A one-dimensional mixture of four Bose gases with contact repulsion

Spinless particles fill an infinite line, with ħ = 1, total density 1 and pair potentials λc δ(x − x′). We bound the ground-state energy per particle, E, at λ = 0.02, 0.2, 1 and 2.

Species | Density | Mass | c with A | c with B | c with C | c with D
A (boson) | 0.1 | 1 | 5 | 2 | 0 | 4
B (boson) | 0.7 | 1 | 2 | 2 | 1 | 1
C (boson) | 0.1 | 1 | 0 | 1 | 4 | 2
D (boson) | 0.1 | 1.25 | 4 | 1 | 2 | 4

Bounds on E and e(γ) are rounded outwards (lower ones down, upper ones up). Gaps come from the printed numbers.

A Lieb–Liniger gas of density n, inverse mass μ and coupling g has the energy density μn³e(γ)/2, with γ = g/(μn). Here e rises from γ at weak coupling to π²/3, and is enclosed from its integral equation, at the unrounded γ. The lowest state of any symmetry is bosonic, so this is a lower bound for any set of species that share μ and g. Split H into such pieces, where the μ's of those that hold a species add to at most its 1/mass, and the g's of those that hold a pair to at most its λc. The pieces' energies add to a lower bound.

λ | Piece | n | μ | g | γ | e(γ) ≥ | Energy
0.02 | ABD | 0.9 | 0.3 | 0.014 | 0.0519 | 0.04701 | 0.005141
0.02 | BCD | 0.9 | 0.14 | 0.006 | 0.0476 | 0.04335 | 0.002212
0.02 | AB | 0.8 | 0.18 | 0.0063 | 0.0438 | 0.03999 | 0.001843
0.02 | AD | 0.2 | 0.36 | 0.06 | 0.833 | 0.5547 | 0.000799
0.02 | BC | 0.8 | 0.38 | 0.0137 | 0.0451 | 0.04113 | 0.004001
0.02 | A | 0.1 | 0.16 | 0.0197 | 1.23 | 0.7474 | 0.000060
0.02 | C | 0.1 | 0.48 | 0.0603 | 1.26 | 0.7585 | 0.000182
So E ≥ 0.01423. Unused coupling: AB 0.0197, AD 0.006, BC 0.0003, CD 0.034.
0.2 | ABD | 0.9 | 0.16 | 0.067 | 0.465 | 0.3444 | 0.02009
0.2 | BCD | 0.9 | 0.32 | 0.133 | 0.462 | 0.3422 | 0.03991
0.2 | AB | 0.8 | 0.35 | 0.13 | 0.464 | 0.3438 | 0.03080
0.2 | AD | 0.2 | 0.32 | 0.6 | 9.38 | 2.264 | 0.00290
0.2 | BC | 0.8 | 0.17 | 0.067 | 0.493 | 0.3614 | 0.01573
0.2 | A | 0.1 | 0.17 | 0.203 | 11.9 | 2.431 | 0.00021
0.2 | C | 0.1 | 0.51 | 0.6 | 11.8 | 2.421 | 0.00062
So E ≥ 0.1102. Unused coupling: AB 0.203, AD 0.133, BB 0.003, CD 0.267.
1 | ABD | 0.9 | 0.53 | 1 | 2.10 | 1.0833 | 0.2093
1 | AD | 0.2 | 0.25 | 2.8 | 56.0 | 3.0672 | 0.0031
1 | BC | 0.8 | 0.469 | 1 | 2.67 | 1.2602 | 0.1513
1 | CD | 0.2 | 0.0194 | 0.2 | 51.5 | 3.0491 | 0.0002
1 | A | 0.1 | 0.22 | 1.2 | 54.5 | 3.0616 | 0.0003
1 | C | 0.1 | 0.5116 | 2.8 | 54.7 | 3.0623 | 0.0008
So E ≥ 0.365. Unused coupling: AB 1, AD 0.2, CD 1.8.
2 | ABD | 0.9 | 0.0032 | 0.011 | 3.82 | 1.546 | 0.0018
2 | BCD | 0.9 | 0.55 | 1.989 | 4.02 | 1.588 | 0.3184
2 | AB | 0.8 | 0.4468 | 2 | 5.60 | 1.861 | 0.2129
2 | AD | 0.2 | 0.17 | 4 | 118 | 3.180 | 0.0022
2 | CD | 0.2 | 0.0768 | 2 | 130 | 3.191 | 0.0010
2 | A | 0.1 | 0.38 | 3.989 | 105 | 3.168 | 0.0006
2 | C | 0.1 | 0.3732 | 4.011 | 107 | 3.170 | 0.0006
So E ≥ 0.537. Unused coupling: AB 1.989, AD 3.989, BC 0.011, CD 0.011.

From above, a group of species shares one Lieb–Liniger wavefunction, with μ averaged over its particles and g over its pairs. Groups that overlap are independent, and add the mean field λc n n′ for each two of their species. Separate domains divide the line; n is then the density inside one, and its energy is weighted by its share.

λ | Group | Domain (share) | n | μ | g | γ | e(γ) ≤ | Energy
0.02 | AD | 1 (1) | 0.2 | 0.9 | 0.085 | 0.472 | 0.3489 | 0.001256
0.02 | B | 1 (1) | 0.7 | 1 | 0.04 | 0.0571 | 0.05156 | 0.008843
0.02 | C | 1 (1) | 0.1 | 1 | 0.08 | 0.800 | 0.5372 | 0.000269
Mean field adds 0.006000, so E ≤ 0.01637.
0.2 | A | 1 (0.2) | 0.5 | 1 | 1 | 2.00 | 1.0504 | 0.01313
0.2 | C | 1 (0.2) | 0.5 | 1 | 0.8 | 1.60 | 0.90239 | 0.01128
0.2 | B | 2 (0.8) | 0.875 | 1 | 0.4 | 0.457 | 0.33940 | 0.09095
0.2 | D | 2 (0.8) | 0.125 | 0.8 | 0.8 | 8.00 | 2.1465 | 0.00134
Mean field adds 0.01750, so E ≤ 0.1342.
1 | A | 1 (0.18) | 5/9 | 1 | 5 | 9.00 | 2.2349 | 0.0345
1 | C | 1 (0.18) | 5/9 | 1 | 4 | 7.20 | 2.0647 | 0.0319
1 | BD | 2 (0.82) | 40/41 | 0.975 | 29/16 | 1.91 | 1.0172 | 0.3776
So E ≤ 0.444.
2 | A | 1 (0.17) | 10/17 | 1 | 10 | 17.0 | 2.642 | 0.0457
2 | C | 1 (0.17) | 10/17 | 1 | 8 | 13.6 | 2.514 | 0.0435
2 | BD | 2 (0.83) | 80/83 | 0.975 | 3.625 | 3.86 | 1.555 | 0.5634
So E ≤ 0.653.

Method | λ = 0.02 | λ = 0.2 | λ = 1 | λ = 2
E ≥, pieces of one species (0.03 s per λ) | 0.00968 | 0.0732 | 0.229 | 0.326
E ≥, pieces of up to two species (0.1 s) | 0.01293 | 0.0996 | 0.319 | 0.461
E ≥, pieces of up to three species (0.1 s) | 0.01423 | 0.1102 | 0.365 | 0.537
E ≥, pieces of up to four species (0.1 s) | 0.01423 | 0.1102 | 0.365 | 0.537
E ≤, all independent | 0.01649 | 0.1414 | 0.570 | 1.007
E ≤, one group | 0.01650 | 0.1373 | 0.485 | 0.741
E ≤, all apart | 0.02341 | 0.1845 | 0.594 | 0.860
E ≤, best grouping | 0.01637 | 0.1342 | 0.444 | 0.653
best gap/upper bound | 13% | 18% | 18% | 18%